A two-dimensional donor with Rashba and Dresselhaus couplings, in a Zeeman field

In effective atomic units, H = ½p² + σ_xp_y − 0.1σ_z − 1/r, with Pauli matrices σ. The Rashba and Dresselhaus constants are 0.5 and 0.5, with x along [110]. Enclose E, the lowest level with J_z = L_z + σ_z/2 ≡ −1/2 mod 2, in the 2D continuum.

Bounds, including intermediate ones, are rounded outwards (lower ones down, upper ones up). Gaps and percentages come from the printed numbers.

Without the attraction, H₀ has the lowest band ½p² − √(p_y² + 0.1²). At its minimum the spin makes an angle with the field whose cosine is 0.1, and the energy is E₀ = −1²/2 − 0.1²/2 = −0.505.

Absorbing the coupling into a matrix gauge field costs at most 1/2, so the diamagnetic inequality gives E ≥ −2 − 0.5 − 0.1 = −2.6. Giving 0.33p² to the attraction puts its lowest level in this sector, n = 1/2, at −2/0.66. Then the band of H₀ − 0.33p² starts at −1²/0.68 − 0.34·0.1²/2 ≥ −1.473. Together, E ≥ −4.504. From above, the trial function e^(−λr) with n, m, spin = 1/2, 0, ↓ has ⟨H⟩ = 0.5λ² − 2λ + 0.1, and λ = 2 gives E ≤ −1.9.

To prove E ≥ ε, show that H − ε has no negative eigenvalue. For a share t of the kinetic energy, write H − ε = [t(p² + λ²)/2 − 1/r] + W. The bracket is diagonal in the Sturmians, which are Coulomb functions with the common exponent λ and ⟨1/r⟩ = 1. Its entries are tλn − 1, with n = radial nodes + |m| + ½, so only the first few are negative. If W ≥ 0, then W ≥ WP(PWP)⁻¹PW for any projector P (Aronszajn), and with P on a few Sturmians that leaves a finite matrix. For one function φ, with w = ⟨s, Wφ⟩ on each Sturmian s, the determinant changes sign, so that one negative eigenvalue is lifted, if ⟨φ, Wφ⟩ + Σw²/(tλn − 1) < 0. Sturmians left out of a table have w = 0.

Take t = 0.59, λ = 2.2 and ε = −2.68. Then the band of H₀ − 0.295p² starts at −1²/0.82 − 0.41·0.1²/2 ≥ −1.22157. That is at least ε + tλ²/2 = −1.2522, so W ≥ 0. For the single Sturmian φ with n, m, spin = 1/2, 0, ↓,
  Wφ = [0.451/r + 0.26 + σ_xp_y − 0.1σ_z]φ.
The table has each operator's element between s and φ at λ = 1. By scaling, w is their sum with the weights 0.26/2.2 ≈ 0.11818, 1 and −0.1/2.2 ≈ −0.045455, plus 0.451 for s = φ.
s (n, m, spin) | overlap | σ_xp_y | σ_z | w | tλn − 1 | w²/(tλn − 1)
1/2, 0, ↓ | 1/2 | 0 | −1/2 | 0.5328 | −0.351 | −0.8088
3/2, 0, ↓ | −1/2 | 0 | 1/2 | −0.08182 | 0.947 | 0.007069
3/2, 1, ↑ | 0 | √2/4 | 0 | 0.3536 | 0.947 | 0.1320
3/2, −1, ↑ | 0 | −√2/4 | 0 | −0.3536 | 0.947 | 0.1320
The last column and ⟨φ, Wφ⟩ = 0.5328 add up to −0.0049 < 0. That lifts the bracket's only negative entry, so E ≥ −2.68.

A mixture φ = Σ c·s does better, at t = 0.59, λ = 2 and ε = −2.47. Then the band of H₀ − 0.295p² starts at −1²/0.82 − 0.41·0.1²/2 ≥ −1.22157. That covers ε + tλ²/2 = −1.29. With ⟨X⟩ for ⟨s, Xφ⟩ at λ = 2,
  w = ⟨s, Wφ⟩ = 0.82·n·c + 0.47⟨1⟩ + ⟨σ_xp_y⟩ − 0.1⟨σ_z⟩.
s (n, m, spin) | c | ⟨1⟩ | ⟨σ_xp_y⟩ | ⟨σ_z⟩ | w | tλn − 1 | w²/(tλn − 1)
1/2, 0, ↓ | 15 | 3.500 | −1.414 | −3.500 | 6.731 | −0.41 | −110.5
3/2, 0, ↓ | 1 | −3.000 | 0 | 3.000 | −0.4800 | 0.77 | 0.30
3/2, 1, ↑ | −2 | −1.500 | 5.303 | −1.500 | 2.288 | 0.77 | 6.799
3/2, −1, ↑ | 2 | 1.500 | −5.303 | 1.500 | −2.288 | 0.77 | 6.799
5/2, 0, ↓ | 0 | −0.5000 | 1.414 | 0.5000 | 1.129 | 1.95 | 0.65
5/2, 1, ↑ | 0 | 0.8660 | 0.6124 | 0.8660 | 0.9328 | 1.95 | 0.45
5/2, −1, ↑ | 0 | −0.8660 | −0.6124 | −0.8660 | −0.9328 | 1.95 | 0.45
5/2, 2, ↓ | 0 | 0 | −1.732 | 0 | −1.732 | 1.95 | 1.538
5/2, −2, ↓ | 0 | 0 | −1.732 | 0 | −1.732 | 1.95 | 1.538
Here Σ cw = 91.33 and the last column sums to −91.98. Their total is negative, so E ≥ −2.47.

Now P takes all Sturmians with n ≤ N. The upper bound is Rayleigh–Ritz's in the same shells, with its own λ, and both are checked in interval arithmetic.
N | functions | λ | t | lower | upper | gap/binding | seconds, given λ
1/2 | 1 | 2.3 | 0.56 | −2.68 | −1.90 | 0.41 | 0.009
3/2 | 4 | 2.2 | 0.55 | −2.453 | −2.379 | 0.038 | 0.009
5/2 | 9 | 2.2 | 0.54 | −2.4318 | −2.4257 | 0.0032 | 0.009
9/2 | 25 | 2.2 | 0.546 | −2.4300379 | −2.430006 | 1.7e-5 | 0.01
13/2 | 49 | 2.2 | 0.54 | −2.43003049 | −2.43003032 | 8.8e-8 | 0.01
The binding energy obeys 1.92503032 ≤ E₀ − E ≤ 1.92503049, and relative gaps use its lower end. The earlier lower bounds fall short of the best upper one by 8.8% (diamagnetic inequality), 108% (shared kinetic energy), 13% (one-function projection) and 2.1% (mixture).

Perturbation theory from −2 adds 0.1 at first order, and −0.5 (|m| = 1) at second order. Its total, −2.4000, is above the best upper bound by 1.6% of the binding energy.

Keeping only the lowest angular momenta, at N = 9/2 and the same λ, with t searched afresh:
max abs(m) | its weight in ψ at N = 13/2 (uncertified) | lower | upper
0 | 0.8307 | −2.67 | −1.90
1 | 0.1577 | −2.449 | −2.391
2 | 0.0108 | −2.4313 | −2.4272
3 | 7.7e-4 | −2.430116 | −2.42983

The best Ritz function's moments (uncertified), with the first trial's in brackets, are ⟨1/r⟩ ≈ 3.95 (4.00), ⟨r⟩ ≈ 0.509 (0.500), ⟨σ_xp_y⟩ ≈ −1.04 (0) and ⟨σ_z⟩ ≈ −0.683 (−1.00).

Other levels, bounded the same way:
sector | level | lower | upper | level − E ≥ | ≤
J_z ≡ 1/2 mod 2 | 1 | −2.5731 | −2.5729 | −0.1431 | −0.1428

The sector's lowest level of H + gσ_z is concave in g, and its slope is the mean ⟨σ_z⟩. So the chords between lower bounds at ±g and E ≤ −2.43003032 enclose that mean.
g | lower at g | lower at −g | mean ≥ | ≤
0.03 | −2.45067743 | −2.40969698 | −0.689 | −0.677
0.003 | −2.43208130 | −2.42798281 | −0.6837 | −0.6825
0.0003 | −2.43023543 | −2.42982558 | −0.6837 | −0.6824